The hyperfine ground state of an organic triplet with 11 nuclei

A spin 1, S₁, has H = Σ A S₁·I (model values, MHz) with 2 × ¹H (I = 1/2, A = 50), 2 × ¹⁴N (I = 1, A = 40), 2 × ¹H (I = 1/2, A = 30), 2 × ¹H (I = 1/2, A = 15), 2 × ¹³C (I = 1/2, A = 8) and 1 × ¹H (I = 1/2, A = −4). Bound the lowest energy E₀.

Bounds are rounded outwards (lower ones down, upper ones up), term by term in the sums for δ. Errors come from the printed bounds.

E₀ is at least the sum of the minima of H's parts, and for spins a ≤ b a dot product lies between −a(b+1) and ab. Nucleus by nucleus, E₀ ≥ −2×50×(1/2)×(1 + 1) − 2×40×1×(1 + 1) − 2×30×(1/2)×(1 + 1) − 2×15×(1/2)×(1 + 1) − 2×8×(1/2)×(1 + 1) − 4×1×(1/2) = −368.

Call the groups' total spins S₂ to S₇. A star of bonds has no sign problem, so by Perron–Frobenius the ground state has each at its largest size, K = 2×1/2 = 1 for S₂, 2×1 = 2 for S₃, 2×1/2 = 1 for S₄, 2×1/2 = 1 for S₅, 2×1/2 = 1 for S₆ and 1/2 for S₇. Lieb–Mattis gives its total spin, S = |1 + 2 + 1 + 1 + 1 − 1/2 − 1| = 9/2. The collinear state gives E₀ ≤ −1×(50×1 + 40×2 + 30×1 + 15×1 + 8×1 + 4×1/2) = −185, and group by group E₀ ≥ −50×1×(1 + 1) − 40×1×(2 + 1) − 30×1×(1 + 1) − 15×1×(1 + 1) − 8×1×(1 + 1) − 4×1×(1/2) = −328.

Slice the couplings into nested layers, each with one coupling to a sum of spins S(…):
  10 S₁·S₂ ≥ −10×1×(1 + 1) = −20
  10 S₁·S(2,3) ≥ −10×1×(3 + 1) = −40
  15 S₁·S(2,3,4) ≥ −15×1×(4 + 1) = −75
  7 S₁·S(2,3,4,5) ≥ −7×1×(5 + 1) = −42
  8 S₁·S(2…6) ≥ −8×1×(6 + 1) = −56
  −4 S₁·S₇ ≥ −4×1×(1/2) = −2
So E₀ ≥ −235.

The negative couplings give at least −2, and the positive ones can be treated better. Split S₁ into 2 spins 1/2, and minimize each alone. For spin 1/2 and A > 0 the ground state has every group up and the central spin down, mixed with single flip-flops. Its energy is −ΣAK/2 − δ, where the secular equation reads δ = Σ A²K/(2ΣAK + 2δ − A). Here 2ΣAK = 366 and A²K = 50²×1 = 2500, 40²×2 = 3200, 30²×1 = 900, 15²×1 = 225, 8²×1 = 64. The right side falls with δ, so upper and lower bounds alternate, starting from half the largest A:
  δ ≤ 25 gives δ ≥ 2500/366 + 3200/376 + 900/386 + 225/401 + 64/408 ≥ 6.83 + 8.51 + 2.33 + 0.56 + 0.15 = 18.38
  δ ≥ 18.38 gives δ ≤ 2500/352.76 + 3200/362.76 + 900/372.76 + 225/387.76 + 64/394.76 ≤ 7.09 + 8.83 + 2.42 + 0.59 + 0.17 = 19.1
  δ ≤ 19.1 gives δ ≥ 2500/354.2 + 3200/364.2 + 900/374.2 + 225/389.2 + 64/396.2 ≥ 7.058 + 8.786 + 2.405 + 0.578 + 0.161 = 18.988
  δ ≥ 18.988 gives δ ≤ 2500/353.976 + 3200/363.976 + 900/373.976 + 225/388.976 + 64/395.976 ≤ 7.063 + 8.792 + 2.407 + 0.579 + 0.162 = 19.003
So E₀ ≥ −2 − 2×(366/4 + 19.003) = −223.006.

From above, couple spins of sizes a and b to c (a ⊗ b → c), step by step. In a coupled state Sᵢ acts as gᵢS(X) (projection theorem), with g = 1 at first. Joining X to Y adds the energy G times the product S(X)·S(Y), where G = Σ A gᵢgⱼ over the bonds between them:
  Align S(2,3,4) to 4: g = 1/4 for spin 1 and 1/2 for spin 2.
  Align S(5,6) to 2: g = 1/2.
  S₁ with S(2,3,4), 1 ⊗ 4 → 3: product (12 − 2 − 20)/2 = −5, G = 50×(1/4) + 40×(1/2) + 30×(1/4) = 40, energy −200; g scales by (2 − 5)/12 = −1/4 and 5/4.
  S(1,2,3,4) with S(5,6), 3 ⊗ 2 → 5: product (30 − 12 − 6)/2 = 6, G = 15×(−1/4)×(1/2) + 8×(−1/4)×(1/2) = −2.875, energy −17.25; g scales by (12 + 6)/30 = 3/5 and 2/5.
  S(1…6) with S₇, 5 ⊗ 1/2 → 9/2: product (24.75 − 30 − 0.75)/2 = −3, G = −4×(−3/20) = 0.6, energy −1.8.
So E₀ ≤ −200 − 17.25 − 1.8 = −219.05, with S = 9/2.

Diagonalizing 72 states certifies −222.52 ≤ E₀ ≤ −222.51 MHz. Measured from the upper end, and relative to the 37.51 that it gains below the collinear state, the errors are 388% for nuclei, 281% for groups, 33% for layers, 1.3% for δ and 9.2% for the coupled state. At total Sᶻ = 9/2, ⟨Sᶻ⟩ ≈ −0.779 for S₁, 0.907 for S₂, 1.864 for S₃, 0.953 for S₄, 0.977 for S₅, 0.987 for S₆ and −0.408 for S₇, which add up to it apart from rounding.